The order of the low levels of two electrons on charges 3/2, 1/2, 1/2 and 1/2 (line, R = 2.5 bohr)

Two electrons move in the continuum around fixed point charges: X(1), X(2), X(3) and X(4) lie on a line in that order, with spacing R, where R = 2.5. In atomic units Ĥ = h₁ + h₂ + 1/r₁₂, with h = −∇²/2 − (3/2)/r_X(1) − (1/2)/r_X(2) − (1/2)/r_X(3) − (1/2)/r_X(4). Energies omit the Coulomb energy among the centres, 2·(1/4)/2.5 + (3/4)/2.5 + (1/4)/5 + (3/4)/5 + (3/4)/7.5 = 0.8. The point group is C∞v, of whose rotations about the z axis only multiples of 45° are used to sort the states. Levels are numbered 1¹Σ⁺, 2¹Σ⁺, … in each sector. How much of their order can be proved?

Bounds are rounded outwards (lower ones down, upper ones up). Gaps come from the printed numbers.

The states of h below −0.232 are counted by the eigenvalues above 1 of its Birman–Schwinger kernel. Expanding that in 1540 Sturmians, with a bound on the rest, shows that eigenvalue number 26 is at most 0.99, so there are only 25: 9×σ + 5×π + 2×δ + φ. Gaussian orbitals |i⟩ approximate those, and 4×σ + 2×π more allow for correlation. Bounds on their residuals prove h ≥ Σ eᵢ|i⟩⟨i| − 0.232(1 − P), where P projects on all 33. These are the main ones used below, with their radius about the centre of charge, their mean inverse distance from each kind of centre (which shows where they sit) and their e:

orbital | √⟨r²⟩ | ⟨1/r_X(1)⟩ | ⟨1/r_X(2)⟩ | ⟨1/r_X(3)⟩ | ⟨1/r_X(4)⟩ | e
1σ | 2.66 | 1.48 | 0.42 | 0.21 | 0.14 | −1.4990
2σ | 2.37 | 0.38 | 0.68 | 0.50 | 0.25 | −0.8672
3σ | 3.89 | 0.28 | 0.39 | 0.52 | 0.46 | −0.6557
1π | 3.48 | 0.40 | 0.35 | 0.23 | 0.15 | −0.6081
4σ | 4.9 | 0.41 | 0.25 | 0.16 | 0.12 | −0.5235
6σ | 5.5 | 0.24 | 0.28 | 0.23 | 0.25 | −0.3864

Without repulsion a configuration has its bare energy, the sum of its e. A state with an electron outside P is only known to lie above −1.4990 − 0.232 = −1.7310, a ceiling on every bound from these orbitals. Bazley's projection restores part of the repulsion: by Cauchy–Schwarz, 1/r₁₂ is at least the operator that is (Q r₁₂ Q)⁻¹ on a set Q of configurations and 0 elsewhere, so that replacement lowers every level. Here Q holds all 1089 products, and the true Ĥ in the same space gives upper bounds (39 s). Each gap is relative to the level's distance below the one-electron ion at −1.498.

level | leading configuration (uncertified) | its bare energy | lower | upper | gap
1¹Σ⁺ | (1σ)² 76% | −1.4990 − 1.4990 = −2.9980 | −2.273 | −2.231 | 5.7%
1³Σ⁺ | 1σ 2σ 81% | −1.4990 − 0.8672 = −2.3662 | −2.099 | −2.094 | 0.84%
2¹Σ⁺ | 1σ 2σ 51% | −1.4990 − 0.8672 = −2.3662 | −2.074 | −2.062 | 2.1%
2³Σ⁺ | 1σ 3σ 68% | −1.4990 − 0.6557 = −2.1547 | −1.922 | −1.915 | 1.7%
3¹Σ⁺ | 1σ 3σ 39% | −1.4990 − 0.6557 = −2.1547 | −1.888 | −1.871 | 4.6%
1³Π | 1σ 1π 63% | −1.4990 − 0.6081 = −2.1071 | −1.817 | −1.813 | 1.3%
1¹Π | 1σ 1π 51% | −1.4990 − 0.6081 = −2.1071 | −1.810 | −1.806 | 1.3%
3³Σ⁺ | 1σ 4σ 47% | −1.4990 − 0.5235 = −2.0225 | −1.761 | −1.756 | 1.9%
4¹Σ⁺ | 1σ 6σ 27% | −1.4990 − 0.3864 = −1.8854 | −1.751 | −1.744 | 2.8%

The same calculation puts every other level at −1.734 or above, so exactly 4·1 + 1·2 + 3·3 + 1·6 = 21 states lie lower, counting each level's spin and spatial degeneracy. The proved order is 1¹Σ⁺ < 1³Σ⁺ < 2¹Σ⁺ < 2³Σ⁺ < 3¹Σ⁺ < 1³Π < 1¹Π < 3³Σ⁺ < 4¹Σ⁺.

Separate Temple–Lehmann bounds with correlated Gaussians narrow 1¹Σ⁺ to [−2.2367560, −2.2367254], 1³Σ⁺ to [−2.0953744, −2.0953272], 2¹Σ⁺ to [−2.06404, −2.06385] and 1³Π to [−1.814247, −1.813869].

Where one configuration makes up at least half of both a triplet and a singlet of the same symmetry, the best of these enclosures test Hund's rule. The means are those of the pure configuration in each spin:

configuration | levels | ⟨r₁₂⟩ | ⟨1/r₁₂⟩ | singlet − triplet | lower level
1σ 2σ | 1³Σ⁺, 2¹Σ⁺ | 3.73, 3.55 | 0.316, 0.384 | [0.0312872, 0.0315244] | triplet
1σ 1π | 1³Π, 1¹Π | 3.32, 3.12 | 0.360, 0.420 | [0.003869, 0.008247] | triplet